Freezing one spin at a time: a lower bound for a ring of 7 sites in the Hubbard model

The seven sites have one orbital each, and the seven bonds are 1–2–…–7 and 1–7. The Hamiltonian is H = −t Σ hᵢⱼ + U Σ nᵢ↑nᵢ↓, where hᵢⱼ = Σσ (c†ᵢσ cⱼσ + h.c.) hops along a bond. Here t = −1 and U = 8, so energies are in units of |t|.

We bound E₀, the lowest energy of this finite lattice model with eight electrons, from below using only 7×7 matrices.

Bounds are rounded outwards (lower ones down, upper ones up), unless marked “about”. Gaps and percentages come from the printed numbers.

The one-electron levels are −1.802 (twice), −0.445 (twice), 1.247 (twice) and 2, so eight free electrons close a shell below a gap of 1.692. Minimizing the one-body part and the interaction separately gives about −0.99. From above, the best determinant found, which breaks spin symmetry with |n↑ − n↓| up to 0.94, gives 5.387 and a Lanczos vector of spin 0 over 1225 determinants gives E₀ ≤ 3.986, a correlation energy of 1.401.

Every multiplet has a state with four electrons of each spin. Write H = H↑ + H↓, where H↑ has the up spins' one-body terms and half of the interaction. The down electrons don't move in H↑ (a Falicov–Kimball model), so its minimum is found by freezing them on four sites, raising those by 4, and filling the lowest four levels. H↓ has the same minimum. There are 35 patterns, in 4 symmetry classes, and all were bounded in interval arithmetic in <0.01 s. A bond is cut if just one of its ends holds a frozen electron.

frozen on | equivalent patterns | bonds cut | moving electrons there | energy ≥
{1, 2, 3, 5} | 14 | 4 | 1.17 | 1.7884
{1, 2, 4, 6} | 7 | 6 | 1.22 | 1.8898
{1, 2, 3, 4} | 7 | 2 | 1.12 | 1.9446
{1, 2, 4, 5} | 7 | 4 | 1.21 | 2.1227

With {1, 2, 3, 5} frozen, the filled levels are −1.216, −0.456, 0.721 and 2.739, and the next is 4.192. Before rounding, the filled levels add up to the table's first energy, so E₀ ≥ 2×1.7884 = 3.5768. That closes 92% of the distance from −0.99 to the upper bound and leaves 29% of the correlation energy. A term Σ wᵢ(nᵢ↑ − nᵢ↓) can be moved from one half to the other, but all sites are equivalent and the bound is concave in w, so that gains nothing. For other U and electron numbers N the same steps give:

U | N | a lowest pattern at w = 0 | bonds cut | E₀ ≥ | E₀ ≤ (determinant)
−4 | 8 | {1, 2, 4, 6} | 6 | −20.381 | −18.916
0.5 | 8 | {1, 2, 4, 6} | 6 | −7.879 | −7.845
2 | 8 | {1, 2, 4, 6} | 6 | −4.907 | −4.416
4 | 8 | {1, 2, 4, 6} | 6 | −1.594 | −0.157
16 | 8 | {1, 2, 3, 5} | 4 | 12.325 | 13.882
8 | 2 | {1} | 2 | −3.604 | −3.603
8 | 4 | {1, 2} | 2 | −5.774 | −4.493
8 | 6 | {1, 2, 4} | 4 | −4.393 | −2.622
8 | 10 | {1, 2, 3, 4, 5} | 2 | 18.288 | 19.768
8 | 12 | {1, 2, 3, 4, 5, 6} | 2 | 36.307 | 36.664